Temple and Schur bounds for Ni₄ as a square

All 4 sites are Ni²⁺ (s = 1). H = Σ J Sᵢ·Sⱼ over 4 bonds (model values, cm⁻¹):
J = 4 on 1–2, 1–4, 2–3
J = 3 on 3–4
Bound E(S), the lowest energy of total spin S, and find the ground state's spin.

Bounds are rounded outwards (lower ones down, upper ones up), and the squared elements w and the terms of Schur's sum are rounded up. Errors and differences come from the printed numbers.

With S(…) summing spins, H is H₀ = 4 S(1,3)·S(2,4) plus V = −S₃·S₄. If S(1,3) and S(2,4) have spins a and b, H₀ has Kambe's levels ε = −2 a(a+1) − 2 b(b+1) + 2 S(S+1). Also −S₃·S₄ ≥ −1×1 = −1.

By Weyl, a sector's nth level is at least its nth ε − 1; ρ is this bound for n = 2. Its first Kambe state has ⟨H⟩ = η ≥ E, where each bond of V adds J × projection factors × the dot product of the groups it joins. V's squared elements w to other states follow from 6j symbols, and only nonzero ones are listed. Temple gives E ≥ η − Σw/(ρ − η) if η < ρ. The Schur complement gives E ≥ L if L < ρ and Σ w/(ε − 1 − L) ≤ η − L.

S = 0, 3 multiplets: (a, b) = (2, 2) at ε = −24, (1, 1) at −8, (0, 0) at 0.
  η = −24 − 1×(1/2)×(1/2)×(−6) = −22.5, and ρ = −9.
  To (1, 1) at −8: w < 0.4167
  Temple: E ≥ −22.5 − 0.4167/13.5 ≥ −22.5309.
  Schur: L = −22.5308 works, as 0.4167/13.5308 ≤ 0.0308 ≤ 0.0308.

S = 1, 6 multiplets: (a, b) = (2, 2) at ε = −20, (1, 2) at −12, (2, 1) at −12, (1, 1) at −4, …
  η = −20 − 1×(1/2)×(1/2)×(−5) = −18.75, and ρ = −13.
  To (1, 2) at −12: w = 3/16 = 0.1875
  To (2, 1) at −12: w = 3/16 = 0.1875
  To (1, 1) at −4: w = 5/16 = 0.3125
  Temple: E ≥ −18.75 − 0.6875/5.75 ≥ −18.8696.
  Schur: L = −18.8369 works, as 0.1875/5.8369 + 0.1875/5.8369 + 0.3125/13.8369 ≤ 0.03213 + 0.03213 + 0.02259 = 0.08685 ≤ 0.0869.

Diagonalization certifies −22.527836 ≤ E(0) ≤ −22.527835. Errors from that upper end, relative to η − E ≈ −22.5 + 22.527835 = 0.027835, with Schur and Ritz keeping the lowest Kambe states exactly:
  Weyl: ≥ −25 (8881%)
  Temple: ≥ −22.5309 (11%)
  1 state: ≥ −22.5308 (11%), ≤ −22.5 (100%)
  2 states: ≥ −22.527842 (0.025%), ≤ −22.52772 (0.41%)

For other spins Weyl gives E(2) ≥ −13 from (2, 2), E(3) ≥ −1 from (2, 2), E(4) ≥ 15 from (2, 2). So S = 0 is lowest, by between −18.8369 + 22.527835 = 3.690935 and −18.75 + 22.527836 = 3.777836 cm⁻¹.